Anticommutation bounds for the Γ model on a 15-site fragment of the honeycomb lattice

With Pauli matrices X, Y, Z on 15 sites, H is the sum of
−YᵢZⱼ − ZᵢYⱼ on i–j = 1–5, 7–9, 8–10, 11–14
−XᵢZⱼ − ZᵢXⱼ on i–j = 2–6, 3–7, 5–8, 10–13, 11–12, 14–15
−XᵢYⱼ − YᵢXⱼ on i–j = 1–2, 4–5, 6–7, 9–12, 13–14
Bound its lowest eigenvalue E₀.

Bounds, including those on the stars' eigenvalues, are rounded outwards (lower ones down, upper ones up). Percentages come from the printed bounds.

The 30 terms alone give E₀ ≥ −30×1 = −30. If strings P anticommute in pairs, (Σ cP)² = Σ c². Split H into such groups, and add up their minima:
  −Y₁Z₅ − X₅Z₈ − X₄Y₅ ≥ −√3
  −Z₁Y₅ − Z₅X₈ − Y₄X₅ ≥ −√3
  −Y₇Z₉ − X₃Z₇ − Y₆X₇ ≥ −√3
  −Z₇Y₉ − Z₃X₇ − X₆Y₇ ≥ −√3
  −Y₈Z₁₀ − X₁₀Z₁₃ ≥ −√2
  −Z₈Y₁₀ − Z₁₀X₁₃ ≥ −√2
  −Y₁₁Z₁₄ − X₁₄Z₁₅ − X₁₃Y₁₄ ≥ −√3
  −Z₁₁Y₁₄ − Z₁₄X₁₅ − Y₁₃X₁₄ ≥ −√3
  −X₂Z₆ − X₁Y₂ ≥ −√2
  −Z₂X₆ − Y₁X₂ ≥ −√2
  −X₁₁Z₁₂ − Y₉X₁₂ ≥ −√2
  −Z₁₁X₁₂ − X₉Y₁₂ ≥ −√2
So E₀ ≥ −6×√3 − 6×√2 ≥ −18.878.

Or split H into stars, each with half of each of one site's bonds. Their lowest eigenvalues are at least −1.367 for {1,2,6,8…13}, −1 for {3,4,15} and −1.708 for {5,7,14}, so E₀ ≥ −20.427.

From above, take a stabilizer state with Y₁Z₅ = Y₁₁Z₁₄ = X₂Z₆ = Z₂X₆ = X₃Z₇ = Z₃X₇ = Z₅X₈ = X₁₀Z₁₃ = Z₁₀X₁₃ = Z₁₄X₁₅ = X₉Y₁₂ = Y₉X₁₂ = +1. The other 18 terms average 0, as each anticommutes with one of these (Z₁Y₅ with Z₅X₈, Y₇Z₉ with X₃Z₇, Z₇Y₉ with Z₃X₇, Y₈Z₁₀ with Z₅X₈, Z₈Y₁₀ with Z₅X₈, Z₁₁Y₁₄ with Z₁₄X₁₅, X₅Z₈ with Y₁Z₅, X₁₁Z₁₂ with Y₁₁Z₁₄, …). So E₀ ≤ −12×1 = −12.

A Lanczos vector on 32,768 states certifies E₀ ≤ −17.23493. Relative to that upper bound, the groups are 9.5% off, the stars 19% and the stabilizer state 30%. A moment bound minimizes ⟨H⟩ requiring only ⟨O†O⟩ ≥ 0, for O in the span of 1 and:
  the 45 single Paulis (945 moments after symmetry, 0.3 s): no gain over −30
  the 30 terms, knowing only which anticommute (Lovász): E₀ ≥ −18.878, 9.5% off
  the terms, with their true products (411 moments): E₀ ≥ −18.878, 9.5% off

Uncertified means of each type of term:
term | Lovász | last relaxation | a ground state
YZ | 0.609 | 0.609 | 0.469
ZY | 0.609 | 0.609 | 0.521
XZ | 0.642 | 0.642 | 0.609
ZX | 0.642 | 0.642 | 0.638
XY | 0.629 | 0.629 | 0.546
YX | 0.629 | 0.629 | 0.615